Bose–Hubbard model on the plane of coupled ladders at filling 2

Each site of the infinite plane of coupled ladders (a square lattice whose horizontal bonds are, column by column, rungs and links) holds any number of bosons, n = b†b. A site has 2 leg bonds, 1 rung bond and 1 link bond.
H = −Σ_leg K_ij − ½ Σ_rung K_ij − ¼ Σ_link K_ij + Σ u_i, with K_ij = b_i†b_j + h.c. and u = 4n(n − 1).
Bound e, the lowest energy per site at mean density ⟨n⟩ = 2.

Bounds and percentage ranges are rounded outwards (lower ends down, upper ends up). Gaps and other percentages come from the printed numbers.

Anderson's bound writes H as a sum of overlapping cluster Hamiltonians h, each at least its lowest level. A chemical potential handles the density: replacing u by v = u − 8n shifts e by −16. Each h conserves N = Σ n, so small N can be diagonalized (levels at or near the minimum are rounded down, to certified floors). For the tail of large N, h is bounded by a sum of one-site floors, since ±K_ij ≤ n_i + n_j.
A leg bond has h = −K₁₂ + (4/11)(v₁ + v₂). On |2, 2⟩, |3, 1⟩, |4, 0⟩ (symmetrized) it is [−64/11, −2√3, 0; −2√3, −32/11, −2; 0, −2, 64/11]. For N = 0…4 the lowest levels are 0, −3.909, −6.837, −8.185, −8.2105. For whole n the floor is (16/11)n² − (59/11)n ≥ 2n − 9 on each end, so h ≥ 2N − 18, which is at least −8 from N = 5 on.
A rung bond has 1/2 times the h of a leg bond.
A link bond has 1/4 times the h of a leg bond.
So e ≥ 16 − 8.2105 + 1/2 × (−4.1053) + 1/2 × (−2.0527) ≥ 4.710.

For the star of bonds around a site, let h be 0.61u − 6.27n at the centre, plus the mean of 0.31u − 3.03n − K over its 2 leg neighbours, plus 0.07u − 0.66n − 0.25K for its rung neighbour, plus 0.01u − 0.05n − 0.125K for its link neighbour. For N = 0…13 the lowest levels are 0, −6.386, −8.859, −10.736, −12.177, −13.119, −13.81, −14.226, −14.435, −14.547, −14.5825, −14.548, −14.446, −14.279, and none is below −14.046 from there to N = 20. For whole n the floor is 2.44n² − 10.085n ≥ 0.6n − 11.61 on the centre, 0.62n² − 2.635n ≥ 0.6n − 4.125 on each of 2 tips, 0.28n² − 1.19n ≥ 0.6n − 2.85 on one tip and 0.04n² − 0.215n ≥ 0.6n − 4.15 on one tip, so h ≥ 0.6N − 26.86, which is at least −14.26 from N = 21 on. The stars add up to H with u replaced by u − 10.01n, so e ≥ 20.02 − 14.5825 ≥ 5.437.

Trial states bound e from above. The best Gutzwiller product of one-site states that was found has probabilities P(0), P(1), … ≈ 0.007, 0.209, 0.578, 0.192, 0.014, <0.001, … with |⟨b⟩| = 1.22. From its unrounded amplitudes, on-site energy 9.9522 and hopping −4.0637 give e ≤ 5.889. Products of clusters of 2 sites, holding 1/2 of the leg bonds, give 5.820. Those of 4 sites, holding 3/4 of the leg bonds, give 5.779.

In the table, a cluster's bonds first have equal weights within a class, each with its share of its ends. Then each u, n and bond gets its own weight. The chemical potential is optimized for every entry. Sectors up to the listed N are certified one by one, on symmetric states, which hold the lowest level by Perron–Frobenius. Gaps from the reweighted bounds to 5.779 are relative to T = 4.11, the size of the hopping energy in the cluster product.
clusters | sites | N ≤ | states in the largest sector | e ≥ (equal) | e ≥ (reweighted) | gap | seconds
bonds | 2, 2, 2 | 24 | 13 | 4.710 | 4.710 | 26% | 0.2
4-rings | 4, 4 | 12 | 119 | 5.230 | 5.240 | 13% | 0.2
stars | 5 | 18 | 4015 | 5.417 | 5.440 | 8.2% | 2
two 4-rings on one bond | 6, 6, 6 | 17 | 13167 | 5.413 | 5.478 | 7.3% | 9

Once averaged over the lattice's symmetries, a state has the same ⟨n⟩, ⟨u⟩ and ⟨K⟩ throughout each class, and reweighting exploits that. The optimum of the equally weighted two 4-rings on one bond has these uncertified averages (leaving out a cluster whose bonds' best weights are nearly 0, where any missing share lies):
part | averages | its best share of the class's u or K
α: 4 sites of degree 2 | ⟨n⟩ = 2.00, ⟨u⟩ = 9.66 | 0.20
β: 2 sites of degree 3 | ⟨n⟩ = 2.00, ⟨u⟩ = 9.80 | 0.46
4 leg bonds α–β | ⟨K⟩ = 3.15 | 0.67
2 rung bonds α–α | ⟨K⟩ = 3.03 | 0.09
1 rung bond β–β | ⟨K⟩ = 2.91 | 0.90
γ: 4 sites of degree 2 | ⟨n⟩ = 2.00, ⟨u⟩ = 9.59 | 0.10
δ: 2 sites of degree 3 | ⟨n⟩ = 2.00, ⟨u⟩ = 9.81 | 0.23
4 leg bonds γ–δ | ⟨K⟩ = 3.19 | 0.33
2 link bonds γ–γ | ⟨K⟩ = 2.77 | 0.09
1 link bond δ–δ | ⟨K⟩ = 2.65 | 0.89
After reweighting, ⟨u⟩ = 9.74 on sites, ⟨K⟩ = 3.15 on leg bonds, ⟨K⟩ = 2.98 on rung bonds and ⟨K⟩ = 2.98 on link bonds. Leaving the weights of n, of u or of the bonds unoptimized gives 5.421, 5.417 or 5.417. With all weights free, also making equivalent sites agree on every P(n) up to n = 5 adds nothing visible. Thus 5.478 ≤ e ≤ 5.779, and the Gutzwiller bound is too high by 2.6% to 10% of T.

With the hopping scaled by s, using reweighted stars:
s | e ≥ | Gutzwiller e ≤ | its largest |⟨b⟩|
1/4 | 7.859 | 8.000 | 0
1/2 | 7.329 | 7.660 | 0.98
3/4 | 6.464 | 6.855 | 1.15
5/4 | 4.334 | 4.837 | 1.25
3/2 | 3.179 | 3.731 | 1.28
2 | 0.775 | 1.408 | 1.32
As e is concave in s, the true hopping energy at s = 1 is at least (0.775 − 5.779)/1 = −5.004 and at most (5.779 − 7.329)/0.5 = −3.1.